Which solvable potential comes closest to a flat-bottomed well in two dimensions?

In the continuum in two dimensions, H = −∇² + V(r) (ħ = 1, mass ½), with V(r) = −20e^(−r⁴). With n radial nodes, bound the levels (n = 0, m = 0), (n = 0, |m| = 1) and (n = 0, |m| = 2) by pointwise comparison with solvable potentials. Errors, in brackets, are relative to the binding energy.

Bounds are rounded outwards (lower ones down, upper ones up). Errors and the gap come from the printed numbers.

Let U be V plus the centrifugal term. If U − W ≥ c everywhere, min–max puts each level above c plus W's level, and U − W ≤ c puts it below. Each c is proved in interval arithmetic, for rounded parameters. Only some of the forms tried are listed. On each side the last is the best, leaving aside any that barely improves on a simpler one. Errors are measured from the middle of the node count's interval.

For n = 0, m = 0, U = −20e^(−r⁴) − 0.25/r², and a validated node count gives −14.20 < E < −14.19.
- The Coulomb form, W = s(s − 1)/r² − b/r, has the level −b²/(2n + 2s)². With s = 0.5 and b = 1.16: W = −0.25/r² − 1.16/r and U − W ≥ −16.64, tightest at r ≈ 0.43. Adding −(1.16/1)² ≈ −1.35 gives E ≥ −18.0 (27%).
- The Pöschl–Teller form, W = α²s(s − 1)/sinh²(αr) − α²b(b + 1) sech²(αr), has the level −α²(b − s − 2n)² if b > s + 2n. With α = 0.77, s = 0.5 and b = 5.58: W = −0.148225/sinh²(0.77r) − 21.76915356 sech²(0.77r) and U − W ≥ −0.02, tightest at r ≈ 0.53 and ∞. Adding −(0.77·5.08)² ≈ −15.30 gives E ≥ −15.4 (8.5%).
- From below, the search found no gain from moving s away from 0.5 in the Coulomb form.
- Kratzer, with s = 3.09 and b = 32.5: W = 6.4581/r² − 32.5/r and U − W ≤ 19.98, tightest at r ≈ 0.43 and 1.2. Adding −(32.5/6.18)² ≈ −27.66 gives E ≤ −7.6 (46%).
- The oscillator form, W = s(s − 1)/r² + b²r², has the level b(4n + 2s + 1). With s = 0.5 and b = 3.57: W = −0.25/r² + 12.7449r² and U − W ≤ −19.97, tightest at r ≈ 0 and 1.1. Adding 3.57·2 ≈ 7.14 gives E ≤ −12.8 (9.8%).
- From above, the search found no gain from moving s away from 0.5 in the oscillator form.
The gap is 18%. This is how far the two best curves lie from U:
r | 0.078 | 0.22 | 0.45 | 0.73 | 1.1
probability inside r | 2% | 15% | 50% | 85% | 99%
Pöschl–Teller, below | 1.66 | 1.17 | 0.13 | 1.04 | 6.77
oscillator, above | 0.11 | 0.60 | 1.81 | 1.88 | 0.08

For n = 0, |m| = 1, U = −20e^(−r⁴) + 0.75/r², and a validated node count gives −7.268 < E < −7.267.
- Coulomb, with s = 1.5 and b = 7.03: W = 0.75/r² − 7.03/r and U − W ≥ −5.928, tightest at r ≈ 0.63. Adding −(7.03/3)² ≈ −5.491 gives E ≥ −11.42 (57%).
- Pöschl–Teller, with α = 1, s = 1.5 and b = 4.47: W = 0.75/sinh²(r) − 24.4509 sech²(r) and U − W ≥ −0.042, tightest at r ≈ 0.66 and ∞. Adding −(1·2.97)² ≈ −8.821 gives E ≥ −8.87 (22%).
- The Morse form, W = α²b²(e^(−2α(r − s)) − 2e^(−α(r − s))), has the level −α²(b − n − ½)² if b > n + ½, on the whole line, which only lowers it. With α = 2.3, s = 0.487 and b = 1.77: W = 16.573041[e^(−4.6(r − 0.487)) − 2e^(−2.3(r − 0.487))] and U − W ≥ −0.121, tightest at r ≈ 0.25, 0.72 and ∞. Adding −(2.3·1.27)² ≈ −8.532 gives E ≥ −8.66 (19%).
- Oscillator, with s = 1.5 and b = 3.57: W = 0.75/r² + 12.7449r² and U − W ≤ −19.979, tightest at r ≈ 0 and 1.1. Adding 3.57·4 ≈ 14.280 gives E ≤ −5.69 (22%).
- Pseudoharmonic, with s = 1.63 and b = 4.03: W = 1.0269/r² + 16.2409r² and U − W ≤ −23.82, tightest at r ≈ 0.41 and 0.95. Adding 4.03·4.26 ≈ 17.168 gives E ≤ −6.65 (8.5%).

For n = 0, |m| = 2, U = −20e^(−r⁴) + 3.75/r², and a validated node count gives −0.4925 < E < −0.4924.
- The search found no useful lower bound of this kind.
- Pseudoharmonic, with s = 64.7 and b = 0.0506: W = 4121.39/r² + 0.00256036r² and U − W ≤ −6.4938, tightest at r ≈ 36. Adding 0.0506·130.4 ≈ 6.5982 gives E ≤ 0.105 (121%).

By these comparisons, the step from (n = 0, m = 0) up to (n = 0, |m| = 1) is between 4.1 and 8.8.